Necessary and sufficient conditions for the square well to bind

In the continuum in three dimensions, H = −∇² − g v(r) (ħ = 1, mass ½), with v(r) = 1 for r < 1 and v = 0 beyond. For angular momenta ℓ = 0, 1, 2, 4, 5, 6 and 12, bound the coupling at which the first bound state appears.

Bounds and their coefficients are rounded outwards (lower bounds down, sufficient couplings up). The table of lower bounds and the errors come from the printed numbers.

With t = ln r and λ = ℓ + ½, a sector binds exactly when some w(t), which stands for √r times the radial function, has ∫(w′² + λ²w²) dt < g∫q w² dt, where q = r²v. Hölder's inequality and the sharp Sobolev inequality on the line then require g^p I(p) ≥ C(2λ)^(2p−1), with I(p) = ∫q^p dt and C = p^p Γ(p)²/((p − 1)^(p−1) Γ(2p)) (Glaser–Martin–Grosse–Thirring). p = 1 is Bargmann's condition.

I(1) = ∫₀¹ r dr = 1/2 = 0.5, so g ≥ 4λ
I(5/4) ≈ 0.400000, so g ≥ 5.3667λ^(6/5)
I(3/2) ≈ 0.333333, so g ≥ 5.3120λ^(4/3)
I(2) = ∫₀¹ r³ dr = 1/4 = 0.25, so g ≥ 4.6188λ^(3/2)
I(3) = ∫₀¹ r⁵ dr = 1/6 ≈ 0.166667, so g ≥ 3.5088λ^(5/3)
I(4) = ∫₀¹ r⁷ dr = 1/8 = 0.125, so g ≥ 2.8857λ^(7/4)
I(6) = ∫₀¹ r¹¹ dr = 1/12 ≈ 0.0833333, so g ≥ 2.2575λ^(11/6)
p → ∞ is Hardy's bound. q peaks at r = 1, and q ≤ 1 gives g ≥ λ².

The resulting lower bounds on g are:
ℓ | p = 1 | 5/4 | 3/2 | 2 | 3 | 4 | 6 | ∞
0 | 2.00 | 2.33 | 2.10 | 1.63 | 1.10 | 0.857 | 0.633 | 0.250
1 | 6.00 | 8.73 | 9.12 | 8.48 | 6.89 | 5.86 | 4.74 | 2.25
2 | 10.0 | 16.1 | 18.0 | 18.2 | 16.1 | 14.3 | 12.1 | 6.25
4 | 18.0 | 32.6 | 39.4 | 44.0 | 43.0 | 40.1 | 35.5 | 20.2
5 | 22.0 | 41.5 | 51.5 | 59.5 | 60.1 | 57.0 | 51.3 | 30.2
6 | 26.0 | 50.7 | 64.4 | 76.5 | 79.4 | 76.3 | 69.8 | 42.2
12 | 50.0 | 111 | 154 | 204 | 236 | 239 | 231 | 156

As v never rises, the s wave also needs √g ∫√v dr ≥ π/2 (Calogero–Cohn), and ∫√v dr ≈ 1.00000 gives g ≥ 2.467401100. Martin's s-wave condition is g² ∫v dr ∫r²v dr ≥ 1. Here ∫v dr = 1 and ∫r²v dr = 1/3 ≈ 0.333333, so g ≥ 1.73.

Any trial w gives a sufficient coupling, the left side's integral over the right's. Calogero's has a kink at r = R, and the Sobolev optimizers are smooth.
ℓ = 0: √min(r/R, R/r) with R = 0.75 gives 1/0.37500, or 2.67. √sech(ln(r/0.66)) gives (3π/8)/0.459757, or 2.563.
ℓ = 1: min(r/R, R/r)^(3/2) with R = 0.8 gives 3/0.25600, or 11.72. √sech(3 ln(r/0.75)) gives (9π/8)/0.353965, or 9.99.
ℓ = 2: min(r/R, R/r)^(5/2) with R = 0.83 gives 5/0.19675, or 25.5. sech(5 ln(r/0.76)/2) gives (20/3)/0.324666, or 20.54.
ℓ = 4: min(r/R, R/r)^(9/2) with R = 0.86 gives 9/0.13613, or 66.2. sech(9 ln(r/0.82)/2) gives 12/0.240899, or 49.82.
ℓ = 5: min(r/R, R/r)^(11/2) with R = 0.87 gives 11/0.11831, or 93.0. sech²(11 ln(r/0.81)/4) gives (88/5)/0.256574, or 68.6.
ℓ = 6: min(r/R, R/r)^(13/2) with R = 0.89 gives 13/0.10483, or 124.1. sech²(13 ln(r/0.82)/4) gives (104/5)/0.232924, or 89.3.
ℓ = 12: min(r/R, R/r)^(25/2) with R = 0.93 gives 25/0.062553, or 400. sech³(25 ln(r/0.86)/6) gives (320/7)/0.172030, or 265.8.

A validated node count gives the true thresholds, and relative errors are measured from the middle of its interval. The table has them for the better upper bound and for the best finite p above. Its last columns share out the latter's loss, unless that is negligible, between the two inequalities, in the true state (uncertified).
ℓ | between | upper bound's error | p | its error | Hölder's share | Sobolev's
0 | 2.4674 and 2.4675 | 3.9% | 5/4 | 5.6% | 90% | 10%
1 | 9.869 and 9.870 | 1.2% | 3/2 | 7.6% | 88% | 12%
2 | 20.190 and 20.191 | 1.7% | 2 | 9.9% | 88% | 12%
4 | 48.831 and 48.832 | 2.0% | 2 | 9.9% | 84% | 16%
5 | 66.95 and 66.96 | 2.5% | 3 | 10% | 85% | 15%
6 | 87.53 and 87.54 | 2.0% | 3 | 9.3% | 86% | 14%
12 | 260.65 and 260.66 | 2.0% | 4 | 8.3% | 84% | 16%